H₂⁺ at a bond length of 5 in a trap, lowest πu state: a two-sided bound from Temple's inequality, and the terms that raise the lower bound

An electron moves around two fixed nuclei on the z axis: A, of charge 1, at z = −2.5, and B, of charge 1, at z = 2.5. Its distances are a from A, b from B and r from the origin. A harmonic trap of frequency 0.1 is centred on the origin. E is the lowest level with angular momentum 1 about the z axis. In atomic units, without the constant Coulomb energy between A and B,
  H = −∇²/2 + V, with V = −1/a − 1/b + r²/200.
The task is to bound E from both sides, without a basis set. Proved bounds are rounded outwards at each step, starting from unrounded values. The window and the final percentages come from the printed energies, and a number after “at most” is rounded up.

Use the prolate spheroidal coordinates λ = (a + b)/5 and μ = (a − b)/5, and let p = λ² − μ², so that λ ≥ 1, −1 ≤ μ ≤ 1 and V = (−1 + λ² + μ²)/32 − 4λ/(5p). The lowest state is unique and has no nodes beyond those that its symmetry forces, so it is χ times a function of λ and μ that is even in μ, where χ = x + iy. As ∇²χ = 0, ∇²(χf) = χΔf, where Δf = ∇²f + 2∇χ·∇f/χ. Then
  |∇λ|² = 4(λ² − 1)/(25p), |∇μ|² = 4(1 − μ²)/(25p), ∇λ·∇μ = 0, Δλ = 16λ/(25p), Δμ = −16μ/(25p).

Let E₁ be the next level among states of this form, or the start of their continuum if there is none. On these states (H − E)(H − E₁) ≥ 0, as no level lies between. For a trial state with mean ⟨H⟩ < E₁ and variance σ² = ⟨H²⟩ − ⟨H⟩², that gives
  ⟨H⟩ − σ²/(E₁ − ⟨H⟩) ≤ E ≤ ⟨H⟩ (Temple's inequality).
E₁ may be replaced by a proved lower bound that is still above ⟨H⟩, but not by a variational estimate, which is too high. So first bound E₁ from below.

Share the kinetic energy between K = −κ∇²/2 − 1/a − 1/b and L = −η²∇²/2 + r²/200, with κ + η² = 1.
Take K first. In every state of this symmetry ⟨1/a⟩ = ⟨1/b⟩, so both nuclei may be put at A. Dropping the condition on parity can then only lower each level. The result is hydrogen-like, with levels −2/(κn²), and among all states with this angular momentum about the axis there is one with n = 2 below those with n = 3. So its two lowest levels are at least K₀ = −1/(2κ) and K₁ = −2/(9κ).
Now take L. This is an oscillator with frequencies 0.1η across the axis and 0.1η along it. So its two lowest levels are at least L₀ = 0.25η and L₁ = 0.45η.
By Weyl's inequality, E₁ is at least K₁ + L₀ and at least K₀ + L₁. Scan η from 0 to 0.95 in steps of 0.05. Some of the results, including the best, are:
  η | K₁ + L₀ | K₀ + L₁
  0 | −0.223 | −0.500
  0.3 | −0.170 | −0.415
  0.6 | −0.198 | −0.512
  0.9 | −0.945 | −2.227
  0.4 | −0.165 | −0.416
The best is η = 0.4, which proves E₁ ≥ −0.165.

So use E₁ ≥ −0.165. Now take ψ = χP exp(−S). For any function g,
  H(χg exp(−S)) = χ(Wg + ∇S·∇g − Δg/2) exp(−S), with W = V + ΔS/2 − |∇S|²/2.
The variance is the mean square of Hψ/ψ − ⟨H⟩, the deviation of the local energy. Each round shows how much of it lies in a few regions, but chooses its term by scanning a fixed list of 12 terms for P and 3 for S, with S limited to three terms in all. A constant in a denominator is tried at two values, and the better is used. Terms are ranked by the lower bound that they give. The best term, one of the next four, the one with the lowest ⟨H⟩ and a few drawn at random are shortlisted and optimized more thoroughly, and the best of them is kept. A large variational calculation, which is no part of the proof, is done first to set the regions and the constants, to measure gains and to judge when to stop.
The tables below are only computed. Those of the shortlists use unrounded values, and leave out near-ties with the best. For each state that is kept, P is optimized again after S is rounded, and ⟨H⟩ and σ² are enclosed by quadrature with rigorous error bounds.

Start with S = 2.2λ and P = 1. The local energy is
  W = −0.3872(λ² − 1)/p + 0.03125(−1 + λ² + μ²) − 0.096λ/p,
so its mean and variance follow from those of its terms, which are shown rounded:
  term | mean | covariances with the terms so far
  (λ² − 1)/p | 0.6297 | 0.037282
  −1 + λ² + μ² | 2.232 | 0.26985, 3.1359
  λ/p | 0.6927 | −0.028974, −0.27135, 0.050227
Then ⟨H⟩ ≈ −0.24057 and σ² ≤ 0.00206. Temple's correction is at most 0.00206/0.0755 ≤ 0.0273, which proves −0.2679 ≤ E ≤ −0.2405.

Round 1. Of four regions, which may overlap, those with the most variance are:
  region | probability | share of σ² | mean deviation there
  min(a, b) < 1.5 | 4% | 15% | −0.048
  λ < 1.2 | 9% | 25% | 0.056
  λ > 2.29 | 10% | 31% | 0.058
With S = αλ, some shortlisted terms for P have these values of ∇S·∇g − Δg/2:
  g = 1/λ: (4/λ³ + 4α/λ² + 4/λ − 4α)/(25p)
  g = 1/(3 + λ): (4α(1 − λ²)/(3 + λ)² + 8λ/(3 + λ)² + 4(1 − λ²)/(3 + λ)³)/(25p)
With all the parameters optimized again for each shortlisted term:
  term | its coefficient | ⟨H⟩ | σ² | lower bound
  λ² in S | 0.21 | −0.24274 | 8.93×10⁻⁴ | −0.2542
  1/λ in P | −0.41 | −0.24215 | 0.00124 | −0.2583
  1/(3 + λ) in P | −3.1 | −0.24243 | 0.00108 | −0.2563
Keep λ² in S. Rounded, S = 1.5λ + 0.2λ² and P = 1.
Then ⟨H⟩ ≈ −0.24272 and σ² ≤ 9.03×10⁻⁴. Temple's correction is at most 9.03×10⁻⁴/0.0777 ≤ 0.0117, which proves −0.2545 ≤ E ≤ −0.2427.

Round 2. Of four regions, which may overlap, those with the most variance are:
  region | probability | share of σ² | mean deviation there
  min(a, b) < 1.5 | 4% | 56% | −0.09
  λ < 1.2 | 9% | 35% | 0.002
  μ² < 0.003 | 9% | 4% | 0.019
With S = αλ + βλ², some shortlisted terms for P have these values of ∇S·∇g − Δg/2:
  g = λ²μ²: (4(μ² − λ²) + 8α(λ³μ² − λμ²) + 16β(λ⁴μ² − λ²μ²))/(25p)
  g = 1/λ²: (12/λ⁴ + 8α/λ³ + 4/λ² + 16β/λ² − 8α/λ − 16β)/(25p)
With all the parameters optimized again for each shortlisted term:
  term | its coefficient | ⟨H⟩ | σ² | lower bound
  λ²μ² in P | 0.11 | −0.24376249 | 5.32×10⁻⁴ | −0.25052
  1/λ² in P | no gain (meaning under about 1% of what is left to gain)
  1/(1 + λ + μ) + 1/(1 + λ − μ) in P | −6.9 | −0.24408191 | 1.34×10⁻⁴ | −0.24578
  μ² in S | −0.31 | −0.24433393 | 4.16×10⁻⁷ | −0.2443392
Keep μ² in S. Rounded, S = 1.443λ + 0.2218λ² − 0.305μ² and P = 1.
Then ⟨H⟩ ≈ −0.244333930 and σ² ≤ 4.16×10⁻⁷. Temple's correction is at most 4.16×10⁻⁷/0.0793 ≤ 5.25×10⁻⁶, which proves −0.24433919 ≤ E ≤ −0.24433393.

Round 3. Of four regions, which may overlap, those with the most variance are:
  region | probability | share of σ² | mean deviation there
  λ < 1.2 | 9% | 6% | −0.00048
  λ > 2.29 | 7% | 67% | within ±0.00005
  μ² < 0.003 | 8% | 7% | −0.00005
With S = αλ + βλ² + γμ², some shortlisted terms for P have these values of ∇S·∇g − Δg/2:
  g = μ⁶: (12(9μ⁶ − 5μ⁴) + 48γ(μ⁶ − μ⁸))/(25p)
  g = 1/λ²: (12/λ⁴ + 8α/λ³ + 4/λ² + 16β/λ² − 8α/λ − 16β)/(25p)
  g = 1/(3 + λ): (4α(1 − λ²)/(3 + λ)² + 8β(λ − λ³)/(3 + λ)² + 8λ/(3 + λ)² + 4(1 − λ²)/(3 + λ)³)/(25p)
  g = λ³: (12(λ − 3λ³) + 12α(λ⁴ − λ²) + 24β(λ⁵ − λ³))/(25p)
With all the parameters optimized again for each shortlisted term:
  term | its coefficient | ⟨H⟩ | σ² | lower bound
  μ⁶ in P | no gain
  1/λ² in P | 0.0095 | −0.244334242 | 2.44×10⁻⁷ | −0.24433732
  1/(3 + λ) in P | −11 | −0.244334487 | 5.47×10⁻⁸ | −0.24433518
  λ³ in P | −0.0032 | −0.244334506 | 2.49×10⁻⁸ | −0.24433482
Keep λ³ in P. Rounded, S = 1.475λ + 0.2037λ² − 0.305μ² and P = 1 − 0.00315λ³.
Then ⟨H⟩ ≈ −0.2443345058 and σ² ≤ 2.51×10⁻⁸. Temple's correction is at most 2.51×10⁻⁸/0.0793 ≤ 3.17×10⁻⁷, which proves −0.244334823 ≤ E ≤ −0.244334505.
The last table's best bound is within the search's tolerance of the large calculation's E, so stop here.

The window is 3.2×10⁻⁷ wide. The large variational calculation gives E ≈ −0.244334518 and E₁ ≤ 0.062 (computed). So 96% of the window lies below E, and a better bound on E₁ could cut Temple's correction by at most 75%.